A quantum dot of 18 unit cubes in three layers

Layer 1:
· A B C
· D E ·
F G · ·
H I · ·

Layer 2:
· · · ·
J K L ·
M N · ·
· · · ·

Layer 3:
· · · ·
· · · ·
O P · ·
Q R · ·

Layers are stacked along z, with x to the right and y up the page. Bound the lowest eigenvalue λ of the continuum −∇² in the union of A to R, with ψ = 0 on its surface. Which shared faces matter most to the lower bound?

Bounds are rounded outwards (lower ones down, upper ones up). Gaps and losses come from the printed bounds.

Enlarging the dot lowers λ, so the enclosing 4×4×3 box gives λ ≥ π²(1/16 + 1/16 + 1/9) ≥ 2.330. The ball of the same volume 18, with a radius just under 1.6258, lies lower too (Faber–Krahn), so λ ≥ π²/1.6258² ≥ 3.733. Along a wall-to-wall chord of length ℓ, the kinetic energy is at least π²/ℓ² per unit probability. Summed over the axis-parallel chords through a point, 1/ℓ² is 1/16 + 1/9 + 1/4 = 61/144 in G; 1/16 + 1/4 + 1/4 = 9/16 in D; 1/9 + 1/4 + 1/4 = 11/18 in F, K, M, N, O and P; 1/4 + 1/4 + 1/4 = 3/4 in E; 1/16 + 1/9 + 1 = 169/144 in A; 1/16 + 1/4 + 1 = 21/16 in I; and no less in B, C, H, J, L, Q and R. So λ ≥ 61π²/144 ≥ 4.180.

A plane section, which costs at least its own lowest level (certified separately), can replace two of the chords. Each cube then pays for its section and for the chord normal to it.

normal | sections and their lower bounds | a cheapest cube | λ ≥
x | ADGIKNPR 4.28; FHJMOQ 7.41; BEL 9.58; C 19.73 | A: 4.28 + π²/9 | 5.37
y | FGMNOP 3.56; DEJKL 4.69; ABC 10.96; HI, QR 12.33 | G: 3.56 + π²/16 | 4.17
z | ABCDEFGHI 4.36; JKLMN 4.69; OPQR 4.93 | F: 4.36 + π²/9 | 5.45

The inscribed 2×1×3 box FGMNOP gives λ ≤ 49π²/36 ≤ 13.44. A better trial state mixes the normalized ground states of four boxes, each extended by zero: u₁ on FGMNOP (2×1×3, level 13.44), u₂ on DGKN (1×2×2, level 14.81), u₃ on FGHI (2×2×1, level 14.81) and u₄ on JKMN (2×2×1, level 14.81). Where they overlap, (∫uᵢuⱼ, ∫∇uᵢ·∇uⱼ) is (0.291, 1.77) for u₁u₂; (0.214, 1.30) for u₁u₃; (0.429, 2.60) for u₁u₄; (0.114, 0.283) for u₂u₃; (0.360, 2.67) for u₂u₄. These are rounded to the safe side, and ψ = 10u₁ + 6u₂ + 4u₃ + 7u₄ has ∫ψ² ≥ 348.812 and ∫|∇ψ|² ≤ 3758.074, so λ ≤ 10.78.

Hersch's method gives each shared face its own number p, and adds p∫ψ² over that face to the energy on one side and −p∫ψ² on the other, which changes nothing in total. Each cube then separates into intervals with these Robin coefficients at their ends (∞ at walls), and λ is at least the lowest cube's level. The table gives each interval's two coefficients and its ground state, with rounded constants and coordinates measured within the cube, and adds up the exact levels, each rounded down.

cube | x ends: ground state | y | z | level ≥
A | (∞, 0.1): sin(1.63x) | (−2.3, ∞): sinh(2.25(1−y)) | (∞, ∞): sin(πz) | 2.66 − 5.06 + 9.86 = 7.46
B | (−0.1, 3.5): sin(1.16(1−x) + 0.32) | (−2, ∞): sinh(1.92(1−y)) | (∞, ∞): sin(πz) | 1.35 − 3.67 + 9.86 = 7.54
C | (−3.5, ∞): sinh(3.49(1−x)) | (∞, ∞): sin(πy) | (∞, ∞): sin(πz) | −12.21 + 9.86 + 9.86 = 7.51
D | (∞, 1.5): sin(2.17x) | (−0.1, 2.3): sin(1.05(1−y) + 0.43) | (∞, −0.4): sin(1.26z) | 4.72 + 1.09 + 1.59 = 7.40
E | (−1.5, ∞): sinh(1.29(1−x)) | (∞, 2): sin(2.29y) | (∞, 0.8): sin(1.96z) | −1.66 + 5.23 + 3.83 = 7.40
F | (∞, −0.8): sin(0.759x) | (2.3, ∞): sin(2.35(1−y)) | (∞, −0.5): sin(1.17z) | 0.57 + 5.50 + 1.35 = 7.42
G | (0.8, ∞): sin(1.96(1−x)) | (2.1, 0.1): sin(1.15y + 0.50) | (∞, −0.1): sin(1.50z) | 3.83 + 1.33 + 2.26 = 7.42
H | (∞, 0.2): sin(1.69x) | (∞, −2.3): sinh(2.25y) | (∞, ∞): sin(πz) | 2.85 − 5.06 + 9.86 = 7.65
I | (−0.2, ∞): sin(1.43(1−x)) | (∞, −2.1): sinh(2.03y) | (∞, ∞): sin(πz) | 2.05 − 4.12 + 9.86 = 7.79
J | (∞, −1.2): sinh(0.790x) | (−1.5, ∞): sinh(1.29(1−y)) | (∞, ∞): sin(πz) | −0.63 − 1.66 + 9.86 = 7.57
K | (1.2, 1.8): cos(1.53x − 0.66) | (−0.3, ∞): sin(1.35(1−y)) | (0.4, ∞): sin(1.79(1−z)) | 2.34 + 1.82 + 3.20 = 7.36
L | (−1.8, ∞): sinh(1.68(1−x)) | (∞, ∞): sin(πy) | (−0.8, ∞): sin(0.759(1−z)) | −2.82 + 9.86 + 0.57 = 7.61
M | (∞, −0.5): sin(1.17x) | (∞, 1.5): sin(2.17y) | (0.5, 1): cos(1.14z − 0.41) | 1.35 + 4.72 + 1.29 = 7.36
N | (0.5, ∞): sin(1.84(1−x)) | (∞, 0.3): sin(1.74y) | (0.1, 1.3): cos(1.01z − 0.099) | 3.37 + 3.03 + 1.01 = 7.41
O | (∞, −0.2): sin(1.43x) | (2.2, ∞): sin(2.33(1−y)) | (−1, ∞): (1−z) | 2.05 + 5.41 = 7.46
P | (0.2, ∞): sin(1.69(1−x)) | (2.3, ∞): sin(2.35(1−y)) | (−1.3, ∞): sinh(0.978(1−z)) | 2.85 + 5.50 − 0.96 = 7.39
Q | (∞, −0.1): sin(1.50x) | (∞, −2.2): sinh(2.14y) | (∞, ∞): sin(πz) | 2.26 − 4.58 + 9.86 = 7.54
R | (0.1, ∞): sin(1.63(1−x)) | (∞, −2.3): sinh(2.25y) | (∞, ∞): sin(πz) | 2.66 − 5.06 + 9.86 = 7.46

Hence λ ≥ 7.36, set by K and M, which beats the planes' 5.45. Subdividing tightens this. Each row below uses the optimal p on its grid for the lower bound, and Rayleigh–Ritz with piecewise triquadratic functions for the upper one. Graded parts grow as 1:3:5 from both ends.

parts per side | numbers p | functions | lower | upper | gap/upper | time
1 | 25 | 51 | 7.43 | 9.18 | 19% | 20 ms
2 equal | 316 | 735 | 7.99 | 8.98 | 11% | 60 ms
4 equal | 2992 | 7455 | 8.41 | 8.89 | 5.4% | 0.9 s
4 graded | 2992 | 7455 | 8.52 | 8.86 | 3.8% | 0.9 s
6 graded | 10620 | 27071 | 8.66 | 8.84 | 2.0% | 6.1 s

The undivided cubes give 7.433 with optimal p. Here one face at a time is held at p = 0, a plain Neumann cut, and the others are re-optimized.

face | size of its best p | λ ≥ | loss
J–M | 1.58 | 7.088 | 0.345
D–E | 1.49 | 7.156 | 0.277
K–L | 1.87 | 7.193 | 0.240
F–H | 2.36 | 7.204 | 0.229
N–P | 1.26 | 7.266 | 0.167
A–D | 2.31 | 7.277 | 0.156
G–I | 2.16 | 7.277 | 0.156
J–K | 1.15 | 7.283 | 0.150
F–G | 0.89 | 7.292 | 0.141
P–R | 2.30 | 7.313 | 0.120
B–E | 2.03 | 7.314 | 0.119
O–Q | 2.23 | 7.330 | 0.103
M–O | 1.06 | 7.335 | 0.098
M–N | 0.50 | 7.336 | 0.097

No other face costs more than the last row. The largest p, 3.51 at B–C, isn't the most needed: its two cubes hold 0.3% of the best trial state, and those of J–M hold 19%.